The order of the low levels of LiHe₂H⁶⁺ (line with spacings R, 3R/2 and R, R = 1.25 bohr)

Two electrons move in the continuum around fixed nuclei: He(1), Li, H and He(2) lie on a line in that order, with spacings R, 3R/2 and R, where R = 1.25. In atomic units Ĥ = h₁ + h₂ + 1/r₁₂, with h = −∇²/2 − 2/r_He(1) − 3/r_Li − 1/r_H − 2/r_He(2). Energies omit the nuclear repulsion, 2/1.25 + 6/1.25 + 3/1.875 + 2/3.125 + 6/3.125 + 4/4.375 ≈ 11.474. The point group is C∞v, of whose rotations about the z axis only multiples of 45° are used to sort the states. Levels are numbered 1¹Σ⁺, 2¹Σ⁺, … in each sector. How much of their order can be proved?

Bounds are rounded outwards (lower ones down, upper ones up). Gaps come from the printed numbers.

The states of h below −1.85 are counted by the eigenvalues above 1 of its Birman–Schwinger kernel. Expanding that in 1540 Sturmians, with a bound on the rest, shows that eigenvalue number 19 is at most 0.986, so there are only 18: 8×σ + 4×π + δ. Gaussian orbitals |i⟩ approximate those, and 4×σ + π more allow for correlation. Bounds on their residuals prove h ≥ Σ eᵢ|i⟩⟨i| − 1.85(1 − P), where P projects on all 24. These are the main ones used below, with their radius about the centre of charge, their mean inverse distance from each kind of centre (which shows where they sit) and their e:

orbital | √⟨r²⟩ | ⟨1/r_He(1)⟩ | ⟨1/r_Li⟩ | ⟨1/r_H⟩ | ⟨1/r_He(2)⟩ | e
1σ | 0.974 | 0.88 | 2.94 | 0.52 | 0.31 | −7.329
2σ | 1.91 | 2.06 | 1.02 | 0.38 | 0.26 | −4.893
3σ | 2.16 | 0.30 | 0.42 | 1.10 | 1.65 | −4.417
4σ | 1.76 | 0.42 | 0.74 | 0.96 | 0.96 | −3.584
1π | 1.6 | 0.68 | 0.92 | 0.47 | 0.30 | −3.429
5σ | 2.1 | 0.58 | 0.70 | 0.62 | 0.43 | −2.754
2π | 2.2 | 0.44 | 0.50 | 0.63 | 0.50 | −2.627

Without repulsion a configuration has its bare energy, the sum of its e. A state with an electron outside P is only known to lie above −7.329 − 1.85 = −9.179, a ceiling on every bound from these orbitals. Bazley's projection restores part of the repulsion: by Cauchy–Schwarz, 1/r₁₂ is at least the operator that is (Q r₁₂ Q)⁻¹ on a set Q of configurations and 0 elsewhere, so that replacement lowers every level. Here Q holds all 576 products, and the true Ĥ in the same space gives upper bounds (13 s). Each gap is relative to the level's distance below the one-electron ion at −7.315.

level | leading configuration (uncertified) | its bare energy | lower | upper | gap
1¹Σ⁺ | (1σ)² 95% | −7.329 − 7.329 = −14.658 | −13.129 | −12.958 | 3.0%
1³Σ⁺ | 1σ 2σ 84% | −7.329 − 4.893 = −12.222 | −11.478 | −11.430 | 1.2%
2¹Σ⁺ | 1σ 3σ 87% | −7.329 − 4.417 = −11.746 | −11.395 | −11.363 | 0.79%
2³Σ⁺ | 1σ 3σ 83% | −7.329 − 4.417 = −11.746 | −11.363 | −11.332 | 0.77%
3¹Σ⁺ | 1σ 2σ 83% | −7.329 − 4.893 = −12.222 | −11.258 | −11.131 | 3.3%
3³Σ⁺ | 1σ 4σ 96% | −7.329 − 3.584 = −10.913 | −10.357 | −10.323 | 1.1%
4¹Σ⁺ | 1σ 4σ 91% | −7.329 − 3.584 = −10.913 | −10.295 | −10.236 | 2.0%
1³Π | 1σ 1π 96% | −7.329 − 3.429 = −10.758 | −10.022 | −9.983 | 1.5%
1¹Π | 1σ 1π 91% | −7.329 − 3.429 = −10.758 | −9.948 | −9.884 | 2.5%
4³Σ⁺ | 1σ 5σ 96% | −7.329 − 2.754 = −10.083 | −9.540 | −9.484 | 2.6%
2³Π | 1σ 2π 93% | −7.329 − 2.627 = −9.956 | −9.518 | −9.472 | 2.1%
2¹Π | 1σ 2π 91% | −7.329 − 2.627 = −9.956 | −9.509 | −9.457 | 2.4%
5¹Σ⁺ | 1σ 5σ 90% | −7.329 − 2.754 = −10.083 | −9.509 | −9.434 | 3.5%

The same calculation puts every other level at −9.179 or above, so exactly 5·1 + 2·2 + 4·3 + 2·6 = 33 states lie lower, counting each level's spin and spatial degeneracy. The proved order is 1¹Σ⁺ < 1³Σ⁺ < {2¹Σ⁺, 2³Σ⁺} < 3¹Σ⁺ < 3³Σ⁺ < 4¹Σ⁺ < 1³Π < 1¹Π < {4³Σ⁺, 2³Π, 2¹Π, 5¹Σ⁺}, with overlapping enclosures in braces. Repulsion puts 2³Σ⁺ below 3¹Σ⁺, although 1σ 3σ starts 0.476 above 1σ 2σ.

Separate Temple–Lehmann bounds with correlated Gaussians narrow 1¹Σ⁺ to [−12.9708169, −12.9707746], 1³Σ⁺ to [−11.43481, −11.43383], 2¹Σ⁺ to [−11.3676, −11.3650], 2³Σ⁺ to [−11.3355, −11.3342], 3¹Σ⁺ to [−11.1500, −11.1472], 4¹Σ⁺ to [−10.2527, −10.2441] and 1³Π to [−9.98923, −9.98764]. That sharpens the order to 1¹Σ⁺ < 1³Σ⁺ < 2¹Σ⁺ < 2³Σ⁺ < 3¹Σ⁺ < 3³Σ⁺ < 4¹Σ⁺ < 1³Π < 1¹Π < {4³Σ⁺, 2³Π, 2¹Π, 5¹Σ⁺}.

Where one configuration makes up at least half of both a triplet and a singlet of the same symmetry, the best of these enclosures test Hund's rule. The means are those of the pure configuration in each spin:

configuration | levels | ⟨r₁₂⟩ | ⟨1/r₁₂⟩ | singlet − triplet | lower level
1σ 2σ | 1³Σ⁺, 3¹Σ⁺ | 1.42, 1.24 | 0.801, 1.07 | [0.28383, 0.28761] | triplet
1σ 3σ | 2³Σ⁺, 2¹Σ⁺ | 2.82, 2.81 | 0.391, 0.408 | [−0.0334, −0.0295] | singlet
1σ 4σ | 3³Σ⁺, 4¹Σ⁺ | 2.12, 2.08 | 0.590, 0.702 | [0.0703, 0.1129] | triplet
1σ 1π | 1³Π, 1¹Π | 1.48, 1.35 | 0.803, 0.964 | [0.03964, 0.10523] | triplet
1σ 5σ | 4³Σ⁺, 5¹Σ⁺ | 1.97, 1.96 | 0.599, 0.667 | [−0.025, 0.106] | undecided
1σ 2π | 2³Π, 2¹Π | 2.39, 2.38 | 0.488, 0.500 | [−0.037, 0.061] | undecided